Magnetization steps of spins 3/2 on a fan of 4 triangles

All 6 sites have spin s = 3/2. H = Σ J Sᵢ·Sⱼ over 9 bonds:
J = 1 on 1–2, 1–6, 2–3, 2–6, 3–4, 3–6, 4–5, 4–6, 5–6
Bound the lowest energy E(S) of each total spin. With M the total Sᶻ, which M are provably the ground state's in H − hM?

Bounds on E(S) are rounded outwards (lower ones down, upper ones up). Gaps, steps and percentages come from the printed numbers.

The polarized state has E(9) = 9×2.25 = 20.25. A magnon Σ uᵢS⁻ᵢ lowers this by ε if εuᵢ = Σⱼ J sⱼ(uᵢ − uⱼ). Here Σⱼ J sⱼ is 3 on {1,5}, 4.5 on {2,3,4} and 7.5 on {6}, which leads to ε(ε − 9)(ε² − (15/2)ε + 45/4)(ε² − (21/2)ε + 99/4) = 0. The largest ε is 9. With each spin split into 2s spins 1/2, magnons are bosons whose hard cores and SᶻSᶻ repulsion (J > 0) only raise the energy, so E(9 − k) ≥ 20.25 − 9k, and ε is the saturation field. A mode with this ε has u = 1 on {1…5} and −5 on {6}.

For S = 6, split H − 6.4M into solvable pieces, whose minima add up to a lower bound. S(A) sums the spins on the sites A, and a ⊗ b → c gives the sizes of two spins and of their sum. M′ is a piece's own M:
  0.5 S₁·S₂ − 1.5M′ is least at 3/2 ⊗ 3/2 → 2: 0.5×(−0.75) − 1.5×2 = −3.375; likewise S₄·S₅
  0.2 S₂·S₃ − 0.6M′ is least at 3/2 ⊗ 3/2 → 2: 0.2×(−0.75) − 0.6×2 = −1.35; likewise S₃·S₄
  0.3 S₂·S(1,3) − 1.35M′ is least at 3/2 ⊗ 3 → 7/2: 0.3×0 − 1.35×(7/2) = −4.725; likewise S₄·S(3,5)
  0.2 S₆·S(1,5) − 0.5M′ is least at 3/2 ⊗ 3 → 3/2: 0.2×(−6) − 0.5×(3/2) = −1.95
  0.3 S₆·S(1,2,5) − 1.2M′ is least at 3/2 ⊗ 9/2 → 3: 0.3×(−8.25) − 1.2×3 = −6.075; likewise S₆·S(1,4,5)
  0.1 S(1,2,6)² − 0.5M′ is least at spin 3/2: 0.1×3.75 − 0.5×(3/2) = −0.375; likewise S(4,5,6)²
  0.25 S(2,3,6)² − 1.25M′ is least at spin 3/2: 0.25×3.75 − 1.25×(3/2) = −0.9375; likewise S(3,4,6)²
Bonds in several pieces get their full J: 0.5 + 0.3 + 0.2 = 1 on 1–2, 2–3, 2–6; 2×0.3 + 2×0.2 = 1 on 1–6; 2×0.5 = 1 on 3–6 (and bonds equivalent by symmetry). The pieces' fields total 1.5 + 1.35 + 2×1.2 + 2×0.5 = 6.25 on 1, 5; 1.5 + 1.35 + 1.25 + 1.2 + 0.6 + 0.5 = 6.4 on 2, 4; 2×1.35 + 2×1.25 + 2×0.6 = 6.4 on 3; 2×1.25 + 2×1.2 + 3×0.5 = 6.4 on 6. The field missing on single spins costs at most 2×0.15×(3/2) = 0.45. Subtract the squares' s(s+1) terms, 7.875. The sum is −2×3.375 − 2×1.35 − 2×4.725 − 1.95 − 2×6.075 − 2×0.375 − 2×0.9375 − 0.45 − 7.875 = −43.95, so at M = S, E(S) ≥ −43.95 + 6.4S.

A moment bound minimizes ⟨H⟩ requiring only ⟨O†O⟩ ≥ 0 for spin polynomials O of a given degree (at degree 3, scalars and vectors on connected sites), and that S² acts as S(S+1) in the moments used. From degree 2 it also uses two facts about a sector's lowest state: ⟨[H, Sᵢ·Sⱼ×Sₖ]⟩ = 0, and ⟨[O, [H, O]]⟩ ≥ 0 for O = Σ c Sᵢ·Sⱼ. At S = 6 the sizes are 9 (<0.1 s), 75 (<0.1 s) and 313 (0.4 s) moments. Certified bounds on E(S), with the pieces retuned for each S:
S | multiplets | magnons ≥ | pieces ≥ | degree 1 ≥ | degree 2 ≥ | degree 3 ≥ | trial ≤
8 | 5 | 11.250 | 10.089 | 2.249 | 11.249 | 11.249 | 11.250
7 | 15 | 2.250 | 1.400 | −5.050 | 3.249 | 3.249 | 3.251
6 | 35 | −6.750 | −5.550 | −9.421 | −3.751 | −3.751 | −3.749
5 | 64 | −15.750 | −10.625 | −12.905 | −7.741 | −7.678 | −7.677
4 | 96 | −24.750 | −14.430 | −15.566 | −10.824 | −10.710 | −10.704
3 | 120 | −33.750 | −17.281 | −17.468 | −13.073 | −12.929 | −12.916
2 | 120 | −42.750 | −18.750 | −18.660 | −14.572 | −14.428 | −14.414
1 | 90 | −51.750 | −18.750 | −19.168 | −15.380 | −15.262 | −15.254
0 | 34 | −60.750 | −18.750 | −18.751 | −15.489 | −15.469 | −15.468

Relative to the spectrum's width, about 20.25 + 15.468 = 35.718, the worst gaps to the trial energies are 127% for magnons (at S = 0), 12% for pieces (at S = 3), 25% for degree 1 (at S = 8), 0.44% for degree 2 (at S = 2) and 0.039% for degree 3 (at S = 2).

M = S is lowest wherever its trial energy − hS is below the lower bound − hS′ of every other spin S′. That proves these steps below saturation:
  M = 0 between h = 0 and −15.262 + 15.468 = 0.206
  M = 1 between h = −15.254 + 15.469 = 0.215 and −14.428 + 15.254 = 0.826
  M = 2 between h = −14.414 + 15.262 = 0.848 and −12.929 + 14.414 = 1.485
  M = 3 between h = −12.916 + 14.428 = 1.512 and −10.71 + 12.916 = 2.206
  M = 4 between h = −10.704 + 12.929 = 2.225 and −7.678 + 10.704 = 3.026
  M = 5 between h = −7.677 + 10.71 = 3.033 and −3.751 + 7.677 = 3.926
  M = 6 between h = −3.749 + 7.678 = 3.929 and 3.249 + 3.749 = 6.998
  M = 7 between h = 3.251 + 3.751 = 7.002 and 11.25 − 3.251 = 7.999
  M = 8 between h = 11.25 − 3.249 = 8.001 and 20.25 − 11.25 = 9
The widest of these, at 2/3 of the full M, spans 34% of the saturation field.